The order of the levels of an ion with a frozen exponential core

In the continuum in three dimensions, H = −½∇² + V(r) in atomic units, with V(r) = −2/r − 2(1/r + 1)e^(−2r). A level's label starts with its number of radial nodes plus ℓ + 1. In what order do the lowest levels come, and how short a proof does each step have?

Bounds are rounded outwards (lower ones down, upper ones up), and each staircase's heights away from the curve that it bounds, sometimes with an extra margin. Gaps between levels come from the printed numbers.

At a fixed energy ε, w = √r times the radial function obeys w″ = Qw in the variable ln r, with Q = (ℓ + ½)² + 2r²(V − ε). By Sturm's theorem its zeros count the sector's levels below ε, and raising Q can only remove zeros. So a staircase above Q can prove that one level is below ε, and a staircase below Q that the next is above. The table lists consecutive levels from a validated integration, with the running number of states, not counting spin. It then gives the gap to the next level, between the middles of their intervals and relative to the lower one's binding energy, a separating ε, and the fewest steps found for the two staircases, with at most 60 each and round radii.

level | E between | states | gap | ε | steps
1s | −6.147 and −6.146 | 1 | 86% | −3 | 6 + 4
2s | −0.8518 and −0.8517 | 2 | 14% | −0.77 | 42 + 37
2p | −0.7342 and −0.7341 | 5 | 59% | −0.5 | 6 + 7
3s | −0.3030 and −0.3029 | 6 | 10% | −0.281 | 48 + 59
3p | −0.2719 and −0.2718 | 9 | 16% | −0.24 | 18 + 14
3d | −0.2285 and −0.2284 | 14 | 32% | −0.21 | 13 + 11
4s | −0.1565 and −0.1564 | 15 | 7.7% | – | none found
4p | −0.1445 and −0.1444 | 18 | 11% | −0.136 | 45 + 21
4d | −0.1282 and −0.1281 | 23 | – | – | –

Two of these pairs of staircases are written out below. On a step of height ±k², let a be k times its length in ln r. Then y = w′/w becomes k(y + k tanh a)/(k + y tanh a) for +k², and k(y − k tan a)/(k + y tan a) for −k². A finite first step starts w at y = k, and the last step adds a zero if it's entered with y < −k. A wall is an infinitely high step, which starts w at zero or ends the count. Each row gives the radius where a step ends, its height (proved in interval arithmetic), a, the new y and the zeros so far. The proof itself uses unrounded a and y.

For 3p < −0.24, Q = 2.25 − 4r + 0.48r² + (−4r − 4r²)e^(−2r), and a staircase above Q must give at least two zeros:
r | height | a | y | zeros
0.19 | 2.26 | – | 1.503 | 0
0.32 | 0.89 | 0.4918 | 1.120 | 0
0.43 | 0.13 | 0.1065 | 0.8711 | 0
0.53 | −0.42 | 0.1355 | 0.6615 | 0
0.64 | −0.85 | 0.1739 | 0.4436 | 0
0.78 | −1.28 | 0.2238 | 0.1709 | 0
0.93 | −1.74 | 0.2320 | −0.1366 | 0
1.15 | −2.17 | 0.3128 | −0.6320 | 0
1.45 | −2.7 | 0.3809 | −1.525 | 0
3.1 | −3.32 | 1.384 | 3.254 | 1
5.1 | −5.64 | 1.182 | −0.5863 | 1
5.8 | −4.8 | 0.2818 | −1.323 | 1
6.6 | −3.24 | 0.2326 | −2.118 | 1
7.4 | −1.06 | 0.1178 | −2.961 | 1
8.5 | 2.94 | 0.2376 | −4.288 | 1
10 | 10.26 | 0.5206 | −7.658 | 1
14.5 | 45.18 | 2.498 | 8.281 | 2
∞ | wall | – | – | 2

For 3d > −0.24, Q = 6.25 − 4r + 0.48r² + (−4r − 4r²)e^(−2r), and a staircase below Q must give no zeros:
r | height | a | y | zeros
0.91 | 1.88 | – | 1.371 | 0
1.3 | 0.97 | 0.3513 | 1.159 | 0
1.65 | 0.31 | 0.1327 | 0.9669 | 0
2 | −0.27 | 0.09996 | 0.7709 | 0
2.35 | −0.79 | 0.1433 | 0.5711 | 0
2.75 | −1.29 | 0.1785 | 0.3357 | 0
3.2 | −1.73 | 0.1993 | 0.06656 | 0
5.2 | −2.11 | 0.7052 | −1.126 | 0
5.8 | −1.58 | 0.1373 | −1.483 | 0
6.5 | −0.81 | 0.1025 | −1.898 | 0
7.3 | 0.52 | 0.08370 | −2.355 | 0
8.4 | 2.62 | 0.2272 | −2.953 | 0
10 | 6.51 | 0.4449 | −3.654 | 0
∞ | 14.24 | – | k ≈ 3.774 | 0

For 3d < −0.21, Q = 6.25 − 4r + 0.42r² + (−4r − 4r²)e^(−2r), and a staircase above Q must give at least one zero:
r | height | a | y | zeros
0.97 | 6.26 | – | 2.502 | 0
1.65 | 1.67 | 0.6865 | 1.519 | 0
2.2 | 0.15 | 0.1114 | 1.089 | 0
2.75 | −0.86 | 0.2069 | 0.7171 | 0
3.3 | −1.74 | 0.2405 | 0.3473 | 0
3.9 | −2.45 | 0.2615 | −0.06755 | 0
5.6 | −2.98 | 0.6245 | −1.350 | 0
6.4 | −2.14 | 0.1953 | −2.006 | 0
7.3 | −0.56 | 0.09846 | −2.828 | 0
8.4 | 2.29 | 0.2124 | −4.125 | 0
10 | 8.26 | 0.5011 | −8.326 | 0
15 | 40.76 | 2.589 | 6.955 | 1
∞ | wall | – | – | 1

For 4s > −0.21, Q = 0.25 − 4r + 0.42r² + (−4r − 4r²)e^(−2r), and a staircase below Q must give at most three zeros:
r | height | a | y | zeros
0.02 | 0.09 | – | 0.3000 | 0
0.054 | −0.17 | 0.4095 | 0.09198 | 0
0.1 | −0.51 | 0.4400 | −0.2303 | 0
0.16 | −0.92 | 0.4508 | −0.7859 | 0
0.265 | −1.57 | 0.6322 | −3.152 | 0
0.82 | −3.91 | 2.234 | −0.2034 | 1
1.25 | −5.02 | 0.9446 | −3.775 | 1
2.85 | −7.89 | 2.315 | −0.2946 | 2
8.2 | −9.29 | 3.221 | −0.5417 | 3
11 | −4.31 | 0.6099 | −2.437 | 3
∞ | 7.06 | – | k ≈ 2.657 | 3